A spin glass with unequal bonds on the checkerboard lattice, repeating every 18 sites

The infinite checkerboard lattice consists of the integer points (x, y) with x + y odd, with metric R² = x² + y². Only symmetries that also keep the grid of points with x and y both even count. Spins σ = ±1 have H = −Σ J σσ′, with bonds on the pairs at R² = 2 and those at 4 with a grid point at their midpoint. The couplings have periods (6,0) and (0,6). A cell's sites are a (1,0), b (3,0), c (5,0), d (0,1), e (2,1), f (4,1), g (1,2), h (3,2), i (5,2), j (0,3), k (2,3), l (4,3), m (1,4), n (3,4), o (5,4), p (0,5), q (2,5), r (4,5). Two letters name a bond, which may cross into the next cell. Unless listed, J = 1.

Sample 1: J = −1 on bf, bq, cd, gk, hi, kq, ln, mo, mp; J = −2 on ab; J = 2 on ap, cr, fh, fi, fr, gj, hl, km, no, op; J = −3 on gi, kn; J = 3 on ae, br, cf, dg, di, eg, jp, lr, nq, or.
Sample 2: J = −1 on cr, di, il, jp, kq, ln, lo, mn, mo, nr; J = −2 on eq; J = 2 on br, hl, mp, nq; J = −3 on ac, dg; J = 3 on ad, aq, bf, bq, eg, fh, fr, gk, jm, jo, kn.
Sample 3: J = −1 on kq, mp; J = −2 on jm, jp; J = 2 on ac, ap, aq, be, dp, ek, fi, gh, gj, hl, ln, no, or; J = −3 on di; J = 3 on br, cd, fh, fr, gi, jo, lo.
Sample 4: J = −1 on bc, br, cd, cf, dg, di, fi, gj, gk, hi, mo, or; J = −2 on bq, dp, eh, fr, hk, ij, jm, jp, mq; J = 2 on ae, be, fl, gi, jo, lo, nq; J = −3 on cp, il, nr; J = 3 on ac, gh, kn, lr, mn, mp.

Bound each sample's ground-state energy per cell, E₀, over all configurations of the infinite lattice.

Per cell, E = −S + 2W, where S is the sum of the strengths |J|, and W is that sum over the broken (positive) terms. A loop with a negative product of J is frustrated: it must break a bond. If such loops are weighted so that those through each term add to at most its strength, their total weight is at most W. Those tried here repeat no letter, and loops must close in the infinite lattice.

Sample 1 has S = 89. Its shortest candidates have 3 terms (abe, acd, bcf, beq, bfr, cdp, dgi, egk, fhi, ghk, gij, hil, jmo, jmp, kmn, kmq, lno, lnr), and the best weights give W ≥ 12. Breaking be, bf, cd, gi, gk, hi, jm, kq, ln, mn in every cell would pay for these, but gives apmq no break. Allowing up to 4, 5, 6 terms (41, 73, 219 candidates) gives 13, 14, 15.
The certificate puts weight 3 on dgi; 1 on abe, acd, bcf, egk, hil, jmo, kmq, kmn, lno, bqnor, hknrl, abrfhe. So E₀ ≥ −89 + 2·15 = −59.
Setting σ = +1 only on k, m breaks ab, bf, bq, cd, ek, gi, hi, hk, jm, ln, mn, mq, so W = 15 and E₀ = −59. The shortest loops proved 80% of W.

Sample 2 has S = 85. Its shortest candidates have 3 terms (acd, acp, aeq, bcr, beq, cfr, dgj, dij, fil, hil, jmo, jmp, jop, kmn, kmq, knq, lor, mnq, mop, nor), and the best weights give W ≥ 12. Breaking ae, ap, be, cd, cr, dj, il, jp, kq, mn, mo, or in every cell would pay for these, but gives acpd no break. Allowing up to 4, 5, 6 terms (37, 73, 221 candidates) gives 14, 15, 17.
The certificate puts weight 1 on acd, beq, bcr, dgj, fil, jmp, jmo, knq, kmn, adge, bqnr, hknl, acpmq, bfheq, hijol, abfhgd, acfrop. So E₀ ≥ −85 + 2·17 = −51.
Setting σ = −1 only on a, d, l, r, and reversing all spins with each step of (0,6), breaks ab, ae, bq, cd, cp, cr, dj, fl, hl, jp, kq, mn, mo, or, so W = 17 and E₀ = −51. The shortest loops proved 71% of W. A ground state can break terms with spare strength only at zero density, and here these are aq, bf, di, dp, eg, ek, fh, fr, gi, gk, jm, jo, lr, no.

Sample 3 has S = 85. Its shortest candidates have 3 terms (dgi, dij, jmo, jmp, jop, kmq, knq, mop), and the best weights give W ≥ 6. Breaking dg, dj, kq, mo, mp, op in every cell would pay for these, but gives cdif no break. Allowing up to 4, 5 terms (15, 39 candidates) gives 8, 9.
The certificate puts weight 1 on dgi, dij, jmo, jop, knq, apmq, cdif, gjmk, cpjor. So E₀ ≥ −85 + 2·9 = −67.
Setting σ = +1 on the whole cell breaks di, jm, jp, kq, mp, so W = 9 and E₀ = −67. The shortest loops proved 67% of W.

Sample 4 has S = 88. Its shortest candidates have 3 terms (abq, acd, acp, adp, beq, cdp, egh, egk, jop, kmq, lnr, lor, mnq, mop), and the best weights give W ≥ 10. Breaking ab, ap, cd, eg, eq, ln, mq, op, or in every cell would pay for these, but gives aebq no break. Allowing up to 4, 5, 6, 7 terms (30, 68, 224, 686 candidates) gives 13, 31/2, 50/3, 17.
The certificate puts weight 1 on abq, acp, cdp, lor, lnr, mnq, mop, behf, eghk, knmq, lonr, ghkmj, gijmnk; 1/2 on beq, bqnr, acfigd, behlfr, cflidp, acrflid, cpdjifr, ehlfrnq. So E₀ ≥ −88 + 2·17 = −54.
Setting σ = +1 only on c, d, i, j, r, and reversing all spins with each step of (6,0), breaks ad, bq, cp, eh, gk, hk, lr, mq, op, so W = 17 and E₀ = −54. The shortest loops proved 59% of W. Strength is spare on ac, ae, bc, dg, dj, gh, gi, hi, ij, il, jo, jp, kn, mp.

All this took 2 s.